Proving the ground-state spin of an eight-site piece of the triangular lattice as a hopping varies

The sites, with one orbital each, lie on a triangular grid:

 1   2   3   4
   5       6
 7   8

The 10 nearest-neighbour bonds are 1–2–3–4, 7–8, 1–5, 2–5, 3–6, 4–6, 5–7 and 5–8. The Hamiltonian is H = −t Σ hᵢⱼ + U Σ nᵢ↑nᵢ↓, where hᵢⱼ = Σσ (c†ᵢσ cⱼσ + h.c.) hops along a bond. Here t = 1 and U = 4, so energies are in units of t.

Let H(λ) be this Hamiltonian with the hopping on 5–7 and 5–8 multiplied by λ. E(S) is the finite model's lowest energy with 10 electrons and total spin S. Which spin is lowest at each point of 0.2 ≤ λ ≤ 0.8?

Lower bounds are rounded down, intervals where the spin is proved are rounded inwards, and those that contain a crossing outwards. Percentages come from the printed intervals.

Values on a grid prove nothing in between, but each E is a minimum of functions linear in λ, and so is concave. It therefore lies above the chord through any two lower bounds, between their points, and below the straight line ⟨H(λ)⟩ of any one trial state, whose slope is that state's hopping energy on the scaled bonds per unit λ. The lower bounds below come from verified Cholesky factorizations (the numbers of multiplets are 1176 for S = 0 and 1512 for S = 1; 6.6 s in all), and the lines from the lowest state at each point, rounded upwards.

λ | E(0) ≥ | line above E(0) | E(1) ≥ | line above E(1) | other spins ≥
0.2 | 2.5459 | 2.5736 − 0.138λ | 2.6003 | 2.6281 − 0.1387λ | 2.8794
0.5 | 2.4731 | 2.6474 − 0.3483λ | 2.5014 | 3.1604 − 1.3178λ | 2.6559
0.54 | 2.4586 | 2.6623 − 0.3769λ | 2.4480 | 3.1788 − 1.3532λ | 2.6171
0.6 | 2.3928 | 3.2127 − 1.3664λ | 2.3653 | 3.2064 − 1.4015λ | 2.5558
0.8 | 2.1043 | 3.3155 − 1.5138λ | 2.0708 | 3.3018 − 1.5385λ | 2.3287

The lines above E(0) from λ = 0.2 and 0.5 meet at λ ≈ 0.35093, at a height of 2.5252. The nearest rival chord, under E(1), is at 2.5505 there and clears both ends too, so S = 0 on that whole interval. Between λ = 0.5 and 0.54, the chord under E(1) minus the line 2.6474 − 0.3483λ above E(0) goes from 0.02815 to −0.011318, which gives S = 0 from 0.5 up to 0.528. Between λ = 0.54 and 0.5, the chord under E(0) minus the line 3.1788 − 1.3532λ above E(1) goes from 0.010528 to −0.0291, which gives S = 1 from 0.54 down to 0.5294. The points were chosen one at a time, each near the middle of a long stretch that was still open. Using every interval's chords and the lines from its two ends, they decide this much:

point added | proved | share of the range left open
0.2 and 0.8 | S = 0 on (0.2, 0.272); S = 1 on (0.759, 0.8) | 81%
0.5 | S = 0 on (0.2, 0.525); S = 1 on (0.693, 0.8) | 28%
0.6 | S = 0 on (0.2, 0.527); S = 1 on (0.555, 0.8) | 4.7%
0.54 | S = 0 on (0.2, 0.5287); S = 1 on (0.5294, 0.8) | 0.12%

The singlet and the triplet cross somewhere in 0.5287 ≤ λ ≤ 0.5294. At λ = 0.54 their lines' slopes are −0.3769 and −1.3532, so raising λ favours the triplet.